Certified correlations of the spin-(½, ½, 1) Heisenberg diamond chain

Each cell n ∈ ℤ has spins aₙ, bₙ and cₙ of lengths ½, ½ and 1 (ħ = 1), and

H = Σₙ [aₙ·bₙ + aₙ·cₙ + bₙ·aₙ₊₁ + cₙ·aₙ₊₁ + 0.75 bₙ·cₙ].

Bound the mean of O = aₙ·bₙ₊₁, averaged over n, in every ground state, and then other correlations.

Bounds, including those on probabilities, are rounded outwards (lower ones down, upper ones up). Widths and probabilities come from the printed bounds.

The spectrum of O runs from −0.75 to 0.25. A matrix-product state of bond dimension χ = 32 has energy at most U = −1.6537 per cell. A ground state of H is a trial state for H + tΣₙO, so if that operator's energy is at least L(t), then t⟨O⟩ ≥ L(t) − U.

For t = 0.5, that operator is the sum of the translates of

K = 0.54 a₂·b₂ + 0.46 a₃·b₃ + 0.42 a₂·c₂ + 0.58 a₃·c₃ + b₂·a₃ + 0.22 c₁·a₂ + 0.78 c₂·a₃ + 0.52 b₂·c₂ + 0.23 b₃·c₃ + 0.5 a₂·b₃.

The lowest sectors of K begin at −1.827 for total spin 1, −1.8363 for 2 and −1.832 for 3. So ⟨O⟩ ≥ (−1.837 + 1.6537)/0.5 ≥ −0.367.

Averaged over translations, any state's density matrix on the consecutive sites a₁, b₁, c₁, a₂, b₂, c₂, a₃, b₃, c₃ (written a₁…c₃) has equal marginals on its first and last six spins. Minimizing the energy over all such matrices, at round values of t picked with hindsight from the optimization below, gives:

t | L(t) | ⟨O⟩
−2 | −2.029 | ≤ 0.188
−1 | −1.820 | ≤ 0.167
−0.5 | −1.740 | ≤ 0.173
0.1 | −1.6774 | ≥ −0.237
0.2 | −1.6775 | ≥ −0.119
0.5 | −1.726 | ≥ −0.145

With t optimized for each side, and shown rounded, the interval closes as follows. Each row rests on separate certificates, which are not printed. Widths are fractions of the operator's spectral range.

best cluster tried of each length, by L(0) | L(0) | best t (lower, upper) | ⟨O⟩ | width | time
a₁…c₂ | −1.75001 | 0.353, −17 | −0.476 to 0.25 | 73% | 0.2 s
c₁…c₃ | −1.702 | 0.35, −1.34 | −0.317 to 0.229 | 55% | 0.2 s
b₁…c₃ | −1.685 | 0.31, −0.67 | −0.154 to 0.183 | 34% | 0.4 s
a₁…c₃ | −1.685 | 0.2278, −0.786 | −0.118 to 0.164 | 28% | 1 s

Without any U, a₁…c₃ allows −0.75 to 0.25; with U = −1.135 (χ = 1), −0.579 to 0.25; with U = −1.58 (χ = 2), −0.279 to 0.225.

The same method bounds other means. The last two columns, from the density matrix that gives L(0) and from the trial state, are uncertified.

operator | spectral range | proved on a₁…c₃ | width | at L(0) | trial state
aₙ·bₙ | 1 | −0.185 to 0.236 | 42% | 0.156 | −0.136
aₙ·cₙ | 1.5 | −0.857 to −0.324 | 36% | −0.623 | −0.598
bₙ·cₙ | 1.5 | −1 to −0.190 | 54% | −1.000 | −0.250
cₙ·bₙ₊₁ | 1.5 | −0.379 to 0.323 | 47% | −0.092 | 0.071
aₙ·aₙ₊₁ | 1 | 0.145 to 0.242 | 9.7% | 0.208 | 0.175
bₙ·bₙ₊₁ | 1 | −0.328 to 0.211 | 54% | 0.023 | −0.071
cₙ·cₙ₊₁ | 3 | −0.058 to 0.830 | 30% | 0.370 | 0.569
aₙ·bₙ₊₁ | 1 | −0.118 to 0.164 | 28% | 0.077 | −0.037
cₙ·aₙ₊₂ | 1.5 | −0.463 to −0.046 | 28% | −0.309 | −0.241

These averages over n have consequences. The spins aₙ and cₙ add up to ½ with mean probability 54.9 to 90.5%. The spins bₙ and cₙ add up to ½ with mean probability 46.0 to 100.0%. The signs of ⟨aₙ·bₙ⟩, ⟨cₙ·bₙ₊₁⟩, ⟨bₙ·bₙ₊₁⟩, ⟨cₙ·cₙ₊₁⟩ and ⟨aₙ·bₙ₊₁⟩ stay open.